Exactly solvable pieces for the spin-1/2 Heisenberg model on the anisotropic triangular lattice, J = (1/3, 1)

Spins 1/2 sit on the infinite anisotropic triangular lattice. Its 2D cell has one site (A), and A(0,1) is A shifted by (0,1) cells. Each cell's three bonds form two symmetry classes:
class 1, J₁ = 1/3: A–A(0,1), A–A(1,−1) (making a connected net)
class 2, J₂ = 1: A–A(1,0) (making chains)
H = Σ J Sᵢ·Sⱼ counts each bond once, with ħ = 1. Bound the ground-state energy per site, e.

Decimal bounds are rounded outwards (lower ones down, upper ones up). Gaps and percentages come from the printed numbers.

Let cₖ be the mean of ⟨S·S⟩ over class k. The classes have 2 and 1 bonds per site, so e = (2/3)c₁ + c₂. An operator inequality on a small piece, averaged over its symmetry copies, constrains c₁ and c₂ in any state. Minimizing e under such constraints gives a lower bound. A piece's sites are numbered as listed, and a sum of spins shares its letter with its quantum number.

Single bonds allow −3/4 ≤ c₁, c₂ ≤ 1/4, so e ≥ −5/4, with the optimum c = (−3/4, −3/4).

Stars.
(a) On the three-arm star {A, A(1,0), A(−1,0), A(0,1)}, K = S₂+S₃+S₄ and T = S₁+K give S₁·K = (1/2)T(T+1) − (1/2)K(K+1) − 3/8, with minimum −5/4 at (K, T) = (3/2, 1) (next −3/4 at (1/2, 0), then 1/4 at (1/2, 1)). Its bonds 1–4 (class 1) and 1–2, 1–3 (class 2) give c₁ + 2c₂ ≥ −5/4, which the last optimum's −9/4 violates.
(b) On the four-arm star {A, A(1,0), A(−1,0), A(0,1), A(0,−1)}, K = S₂+S₃+S₄+S₅ and T = S₁+K give S₁·K = (1/2)T(T+1) − (1/2)K(K+1) − 3/8, with minimum −3/2 at (K, T) = (2, 3/2) (next −1 at (1, 1/2), then 0 at (0, 1/2)). Its bonds 1–4, 1–5 (class 1) and 1–2, 1–3 (class 2) give 2c₁ + 2c₂ ≥ −3/2, which the last optimum's −3 violates.
By (a) and (b), e = (1/3)(c₁ + 2c₂) + (1/6)(2c₁ + 2c₂) ≥ −5/12 − 1/4 = −2/3, now at c = (−1/4, −1/2).

Simplices.
(c) On the triangle {A, A(1,0), A(0,1)}, T = S₁+S₂+S₃ gives S₁·S₂ + S₁·S₃ + S₂·S₃ = (1/2)T(T+1) − 9/8, with minimum −3/4 at T = 1/2 (next 3/4 at 3/2). Its bonds 1–3, 2–3 (class 1) and 1–2 (class 2) give 2c₁ + c₂ ≥ −3/4, which the last optimum's −1 violates.
The new optimum also rests on a piece of an earlier kind.
(d) On the two-arm star {A, A(1,0), A(−1,0)}, K = S₂+S₃ and T = S₁+K give S₁·K = (1/2)T(T+1) − (1/2)K(K+1) − 3/8, with minimum −1 at (K, T) = (1, 1/2) (next 0 at (0, 1/2), then 1/2 at (1, 3/2)). Its two bonds of class 2 give 2c₂ ≥ −1, which the last optimum's −1 just meets.
By (d) and (c), e = (1/3)(2c₂) + (1/3)(2c₁ + c₂) ≥ −1/3 − 1/4 = −7/12, now at c = (−1/8, −1/2).

Complete multipartite pieces gain nothing, as c = (−1/8, −1/2) still satisfies both inequalities kept for these pieces: 4c₁ ≥ −2, from equal weights on the square {A, A(1,0), A(0,1), A(1,−1)} (opposite corners first); and 2c₁ + 2c₂ ≥ −2, from equal weights on the square {A, A(0,1), A(1,0), A(−1,1)} (opposite corners first).

Pieces with weighted inner bonds.
(e) On the 5-site piece {A, A(1,0), A(−1,0), A(0,1), A(−1,1)}, K = S₄+S₅, L = S₂+S₃+K and T = S₁+L give 2S₁·L + S₄·S₅ = T(T+1) − L(L+1) + (1/2)K(K+1) − 3/2, with minimum −11/4 at (K, L, T) = (0, 1, 1/2) and (1, 2, 3/2) (next −7/4 at (1, 1, 1/2)). Its bonds 1–4, 1–5 (class 1) and 1–2, 1–3, 4–5 (class 2), counted with their weights, give 4c₁ + 5c₂ ≥ −11/4, which the last optimum's −3 violates.
By (d) and (e), e = (1/12)(2c₂) + (1/6)(4c₁ + 5c₂) ≥ −1/12 − 11/24 = −13/24, now at c = (−1/16, −1/2).

Trial states give upper bounds.
Point the spins in a plane, and turn them by 160° and 260° per cell along the two axes. Then c₁ = (1/4)cos 100° and c₂ = (1/4)cos 160°, so e ≤ −0.2638.
Put A up, reversing with each step along the first axis. Then 1 of 2 and 1 of 1 bonds are antiparallel, so c = (0, −1/4) and e ≤ −1/4 = −0.25.
On each antiparallel bond of class 2, with i up and j down, now apply exp(−2iθ SˣᵢSʸⱼ), and write s = sin θ, u = cos θ. These gates commute, and a partner of spin S shortens a site's mean spin by u^(2S). Summing 2S over a site's partners gives m = 2. With g = uᵐ⁻¹, a gated bond's ⟨S·S⟩ is multiplied by gᵢgⱼ + s(gᵢ + gⱼ), and any other's by u^(2S) for each partner that its ends don't share:
  c₁ = 0
  c₂ = −(1/4)u² − (1/2)su
At s = 0.53, c ≈ (0, −0.40449) and e ≤ −0.4044.
Or isolate the bond {A, A(1,0)}, repeated by (1,1) and (1,−1). Rotation-averaged ground states make all other bonds vanish. So e ≤ (−3/4)/2 = −3/8 = −0.375.

Each row keeps the pieces above it, except in the last column. Gaps run from the exact fractions above to the −0.4044 of the gated state, relative to its magnitude.
pieces added | inequalities kept for these pieces (the strongest for each left side) | e ≥ | gap | e ≥ from these and single bonds
single bonds | 4 | −1.2500 | 209% | −1.2500
stars | 6 | −0.6667 | 65% | −0.6667
simplices | 1 | −0.5834 | 44% | −0.7500
complete multipartite pieces | 2 | −0.5834 | 44% | −0.9167
pieces with weighted inner bonds | 25 | −0.5417 | 34% | −0.5556
The last column also rests on:
  −4c₁ + c₂ ≥ −3/4, from weights 1 (2–3) and −2 (1–2, 1–3) on the triangle {A, A(0,1), A(−1,1)}
  for simplices, e = (2/3)c₂ + (1/3)(2c₁ + c₂) ≥ −1/2 − 1/4 = −3/4
  for complete multipartite pieces, e = (1/3)c₂ + (1/3)(2c₁ + 2c₂) ≥ −1/4 − 2/3 = −11/12
  for pieces with weighted inner bonds, e = (1/36)(−4c₁ + c₂) + (7/36)(4c₁ + 5c₂) ≥ −1/48 − 77/144 = −5/9
Of the inequalities kept in all rows together, 26 aren't printed above, as no bound in the table needs them.

So −0.5417 ≤ e ≤ −0.4044. The gated state leaves slack 0.1910 in (d) and 0.7276 in (e). Multiplied by 1/12 and 1/6, that is 12% and 88% of the gap of 0.1373. With e ≤ −0.4044, single bonds and the lettered inequalities force −0.260 ≤ c₁ ≤ 0.144; −0.500 ≤ c₂ ≤ −0.231.